Three lower bounds compared for a quartic-plus-sextic potential on the line

(a) A particle on the line has H = −d²/dx² + V with V = x⁶/4 + 2x⁴ (ħ²/2m = 1). E₀ is its lowest energy. Bound E₀ by a solvable potential, by a factorization and by Temple's inequality.
(b) As in (a), with V = x⁶ + 2x⁴.
(c) As in (a), with V = 4x⁶ + 2x⁴.

Bounds are rounded outwards (lower ones down, upper ones up), and energy variances are rounded up. Gaps, percentages and ratios of misses come from the rounded numbers as printed.

(a) The ground state has no node, so work among even states. By symmetry all formulas are written for x > 0.

The harmonic potential V₀ = 9x²/4 has levels eₙ = (3/2)(4n + 1). Since
  V − V₀ + 3/5 = x⁶/4 + 2x⁴ − 9x²/4 + 3/5 = (x² − 1/2)²(x²/4 + 67/32) + (5/32)(x² − 7/10)² ≥ 0
min–max gives E₀ ≥ 3/2 − 3/5 = 9/10.

For real W(x), integrating ‖ψ′ + Wψ‖² by parts gives H = A†A + U, with A = d/dx + W and U = V + W′ − W² (W(0) = 0 leaves no boundary term). As A†A ≥ 0, E₀ ≥ inf U, and a number lies under U if the difference can be written with no negative term. With W = bx³ + ax, U = (1/4 − b²)x⁶ + (2 − 2ab)x⁴ + (3b − a²)x² + a, and inf U is largest near a = 1.38 and b = 0.500. For W = x³/2 + 4x/3,
  W′ = 3x²/2 + 4/3 and W² = x⁶/4 + 4x⁴/3 + 16x²/9
  U = 2x⁴/3 − 5x²/18 + 4/3
  U − 1127/864 = 2x⁴/3 − 5x²/18 + 25/864 = (2/3)(x² − 5/24)² ≥ 0
so E₀ ≥ 1127/864 > 1.304.

Let E₁ be the next level in this sector. The harmonic potential V₀ = 4x² has levels eₙ = 2(4n + 1). Since
  V − V₀ + 2 = x⁶/4 + 2x⁴ − 4x² + 2 = 2(x² − 1)² + x⁶/4 ≥ 0
min–max gives E₁ ≥ 10 − 2 = 8. If E₁ ≥ ρ, then (H − E₀)(H − ρ) ≥ 0, so a state of mean energy η < ρ and variance σ² gives Temple's bounds η − σ²/(ρ − η) ≤ E₀ ≤ η.

For ψ = φ = e^(−x²), (H − 2)ψ = (x⁶/4 + 2x⁴ − 4x²)φ. Averaging over the normalized φ², ⟨xⁿ⁺²⟩/⟨xⁿ⟩ = (n + 1)/4, so ⟨x²⟩ = 1/4, ⟨x⁴⟩ = 3/16, ⟨x⁶⟩ = 15/64, ⟨x⁸⟩ = 105/256, ⟨x¹⁰⟩ = 945/1024 and ⟨x¹²⟩ = 10395/4096. Then
  (ψ, (H − 2)ψ) = ⟨x⁶/4 + 2x⁴ − 4x²⟩ = 15/256 + 3/8 − 1 = −145/256
  ‖(H − 2)ψ‖² = ⟨x¹²/16 + x¹⁰ + 2x⁸ − 16x⁶ + 16x⁴⟩ = 10395/65536 + 945/1024 + 105/128 − 15/4 + 3 = 75483/65536
so η = 2 − 145/256 = 367/256 and σ² = 75483/65536 − (145/256)² < 0.831. Thus E₀ ≥ 367/256 − 0.831/(8 − 367/256) > 1.307.

So 1.307 ≤ E₀ ≤ 1.434, a gap of 9.1% of the zero-point energy. Numerically (uncertified) E₀ ≈ 1.3957. On the same scale the lower bounds 0.900, 1.304 and 1.307 miss it by 36%, 6.6% and 6.4%, and the upper by 2.7%.

(b) The harmonic potential V₀ = 9x²/4 has levels eₙ = (3/2)(4n + 1). Since
  V − V₀ + 21/40 = x⁶ + 2x⁴ − 9x²/4 + 21/40 = x²(x² − 1/2)² + 3(x² − 5/12)² + 1/240 ≥ 0
min–max gives E₀ ≥ 3/2 − 21/40 = 39/40.

With W = bx³ + ax, U = (1 − b²)x⁶ + (2 − 2ab)x⁴ + (3b − a²)x² + a, and inf U is largest near a = 1.51 and b = 0.818. For W = 41x³/50 + 151x/100,
  W′ = 123x²/50 + 151/100 and W² = 1681x⁶/2500 + 6191x⁴/2500 + 22801x²/10000
  U = 819x⁶/2500 − 1191x⁴/2500 + 1799x²/10000 + 151/100
  U − 151/100 = 819x⁶/2500 − 1191x⁴/2500 + 1799x²/10000 = (819/2500)x²(x² − 397/546)² + 61x²/9100 ≥ 0
so E₀ ≥ 151/100 = 1.51.

The harmonic potential V₀ = 9x² has levels eₙ = 3(4n + 1). Since
  V − V₀ + 25/4 = x⁶ + 2x⁴ − 9x² + 25/4 = x²(x² − 1)² + 4(x² − 5/4)² ≥ 0
min–max gives E₁ ≥ 15 − 25/4 = 35/4.

For ψ = φ = e^(−5x²/4), (H − 5/2)ψ = (x⁶ + 2x⁴ − 25x²/4)φ. Averaging over the normalized φ², ⟨xⁿ⁺²⟩/⟨xⁿ⟩ = (n + 1)/5, so ⟨x²⟩ = 1/5, ⟨x⁴⟩ = 3/25, ⟨x⁶⟩ = 3/25, ⟨x⁸⟩ = 21/125, ⟨x¹⁰⟩ = 189/625 and ⟨x¹²⟩ = 2079/3125. Then
  (ψ, (H − 5/2)ψ) = ⟨x⁶ + 2x⁴ − 25x²/4⟩ = 3/25 + 6/25 − 5/4 = −89/100
  ‖(H − 5/2)ψ‖² = ⟨x¹² + 4x¹⁰ − 17x⁸/2 − 25x⁶ + 625x⁴/16⟩ = 2079/3125 + 756/625 − 357/250 − 3 + 75/16 = 106719/50000
so η = 5/2 − 89/100 = 161/100 and σ² = 106719/50000 − (89/100)² < 1.35. Thus E₀ ≥ 161/100 − 1.35/(35/4 − 161/100) = 16909/11900 > 1.420.

So 1.510 ≤ E₀ ≤ 1.610, a gap of 6.5% of the zero-point energy. Numerically (uncertified) E₀ ≈ 1.5291. On the same scale the lower bounds 0.975, 1.510 and 1.420 miss it by 36%, 1.2% and 7.1%, and the upper by 5.3%. Here the factorization comes 0.1091/0.0191 ≈ 5.7 times closer than Temple's inequality.

(c) The harmonic potential V₀ = 9x²/4 has levels eₙ = (3/2)(4n + 1). Since
  V − V₀ + 2/5 = 4x⁶ + 2x⁴ − 9x²/4 + 2/5 = 4x²(x² − 1/4)² + 4(x² − 5/16)² + 3/320 ≥ 0
min–max gives E₀ ≥ 3/2 − 2/5 = 11/10.

With W = bx³ + ax, U = (4 − b²)x⁶ + (2 − 2ab)x⁴ + (3b − a²)x² + a, and inf U is largest near a = 1.78 and b = 1.31. For W = 4x³/3 + 53x/30,
  W′ = 4x² + 53/30 and W² = 16x⁶/9 + 212x⁴/45 + 2809x²/900
  U = 20x⁶/9 − 122x⁴/45 + 791x²/900 + 53/30
  U − 53/30 = 20x⁶/9 − 122x⁴/45 + 791x²/900 = (20/9)x²(x² − 61/100)² + 13x²/250 ≥ 0
so E₀ ≥ 53/30 > 1.766.

The harmonic potential V₀ = 9x² has levels eₙ = 3(4n + 1). Since
  V − V₀ + 4 = 4x⁶ + 2x⁴ − 9x² + 4 = 4x²(x² − 3/4)² + 8(x² − 45/64)² + 23/512 ≥ 0
min–max gives E₁ ≥ 15 − 4 = 11.

For ψ = φ = e^(−3x²/2), (H − 3)ψ = (4x⁶ + 2x⁴ − 9x²)φ. Averaging over the normalized φ², ⟨xⁿ⁺²⟩/⟨xⁿ⟩ = (n + 1)/6, so ⟨x²⟩ = 1/6, ⟨x⁴⟩ = 1/12, ⟨x⁶⟩ = 5/72, ⟨x⁸⟩ = 35/432, ⟨x¹⁰⟩ = 35/288 and ⟨x¹²⟩ = 385/1728. Then
  (ψ, (H − 3)ψ) = ⟨4x⁶ + 2x⁴ − 9x²⟩ = 5/18 + 1/6 − 3/2 = −19/18
  ‖(H − 3)ψ‖² = ⟨16x¹² + 16x¹⁰ − 68x⁸ − 36x⁶ + 81x⁴⟩ = 385/108 + 35/18 − 595/108 − 5/2 + 27/4 = 17/4
so η = 3 − 19/18 = 35/18 and σ² = 17/4 − (19/18)² = 254/81. Thus E₀ ≥ 35/18 − (254/81)/(11 − 35/18) = 521/326 > 1.598.

So 1.766 ≤ E₀ ≤ 1.945, a gap of 9.7% of the zero-point energy. Numerically (uncertified) E₀ ≈ 1.8404. On the same scale the lower bounds 1.100, 1.766 and 1.598 miss it by 40%, 4.0% and 13%, and the upper by 5.7%. Here the factorization comes 0.2424/0.0744 ≈ 3.3 times closer than Temple's inequality.